C–H stretches of dimethyl disulfide with 2 quanta

In dimethyl disulfide (SMILES CSSC), with the dihedral C–S–S–C near 90°, take 3 C–H bonds that share their C atom, namely those of one CH₃ group, and no other motion. With Δrᵢ a bond's extension and Morse parameters a = (1.95, 1.95, 1.93) Å⁻¹, let xᵢ = aᵢΔrᵢ ∈ ℝ, pᵢ = −i∂/∂xᵢ and yᵢ = 1 − exp(−xᵢ). Masses, angles and B3LYP/def2-SVP force constants, rounded, give in cm⁻¹

H = 68.9(p₁² + p₂²) + 67.5p₃² − 3.68p₁p₂ − 3.49p₁p₃ − 3.43p₂p₃ + 35600y₁² + 35300y₂² + 35900y₃² + 250y₁y₂ + 140y₁y₃ + 180y₂y₃.

With eigenvalues E₀ ≤ E₁ ≤ … counted by multiplicity, enclose the cluster E₄ to E₉, in which the bonds share 2 quanta. All claims are about this model, not about experiment.

Bounds, including derived ones and the highest Ritz value, are rounded outwards (lower ones down, upper ones up), and the fraction paid for each cross term is rounded up. Percentages come from the printed numbers.

Uncoupled, the Morse levels are 3132.309(v + ½) − 68.9(v + ½)² for bond 1, 3119.083(v + ½) − 68.9(v + ½)² for bond 2 and 3113.358(v + ½) − 67.5(v + ½)² for bond 3. In products of those states the cluster's diagonal energies are 10483.3 for |200⟩; 10608.4 for |110⟩; 10605.1 for |101⟩; 10456.9 for |020⟩; 10592.0 for |011⟩; 10453.7 for |002⟩. Moving one quantum gives elements such as ⟨200|H|110⟩ = −46.2, ⟨200|H|101⟩ = −47.0, ⟨110|H|101⟩ = −32.9, ⟨110|H|011⟩ = −34.5 and ⟨101|H|011⟩ = −33.8; for harmonic bonds 1 and 2 with a single quantum it would be −1.84·22.68 + 125/22.68 = −36.2, where 22.68 is the geometric mean of √(35600/68.9) and √(35300/68.9). The eigenvalues of this block are the usual local-mode estimate, and are not bounds.

To count levels, pay for each cross term out of its two squares (2|ab| ≤ a² + b²). That leaves (0.947, 0.947, 0.948) of the pᵢ² terms and (0.994, 0.993, 0.995) of the yᵢ² terms, so H is at least a sum of Morse oscillators with levels 3039.015(v + ½) − 65.2483(v + ½)² for bond 1, 3024.660(v + ½) − 65.2483(v + ½)² for bond 2 and 3023.743(v + ½) − 63.99(v + ½)² for bond 3. It gives E₄ ≥ 10152.9, which is 241 too low. But it has just 10 states with at most 2 quanta, and the lowest of the others, |030⟩, proves E₁₀ ≥ 12786.

That is 2135 above the highest Ritz value in those 10 products, 10651.14, so Temple's inequality, with that Ritz vector's variance, gives E₉ ≥ 10646.56. For the other levels it would divide by spacings inside the cluster. Lehmann's method needs only the outer gap: if (H − λ)(H − 12786) is negative on a j-dimensional space, then E_(10−j) > λ. The table gives the distance between Lehmann's and Ritz's bounds before rounding, for three levels and for the widest in the cluster, which is also given relative to the cluster's spread of 255.

quanta in the basis | functions | E₀ | E₄ | E₉ | widest | widest/spread | time
≤ 2 | 10 | 0.062 | 8.5 | 4.6 | 8.5 | 3.3% | 60 ms
≤ 4 | 35 | 0.00053 | 1.3 | 0.59 | 1.3 | 0.51% | 60 ms
≤ 6 | 84 | 9.5×10⁻⁶ | 0.015 | 0.0099 | 0.015 | 0.0059% | 200 ms
≤ 8 | 165 | 5.5×10⁻⁷ | 0.00040 | 0.00026 | 0.00040 | 0.00016% | 500 ms

The best enclosures are 4630.38818 ≤ E₀ ≤ 4630.38819 and the following. The last column is the Ritz state's weight on products with all quanta in one bond, uncertified.

level | enclosure | block's eigenvalue | which is | weight
E₄ | [10393.9745, 10393.9750] | 10397.15 | too high | 0.69
E₅ | [10443.2251, 10443.2256] | 10445.58 | too high | 0.94
E₆ | [10462.2644, 10462.2649] | 10464.71 | too high | 0.92
E₇ | [10593.8569, 10593.8573] | 10595.64 | too high | 0.31
E₈ | [10643.6029, 10643.6032] | 10645.24 | too high | 0.08
E₉ | [10649.4619, 10649.4622] | 10651.13 | too high | 0.06

The same calculation encloses the lower clusters. The lowest 3 levels of a cluster span [108.75, 108.76] with 1 quantum and [68.289, 68.291] with 2. So for these C–H bonds the span provably shrinks from 1 to 2 quanta.

Gaps and ratios use the printed bounds unless stated. Intermediate decimals and uncertified values are each rounded from full precision.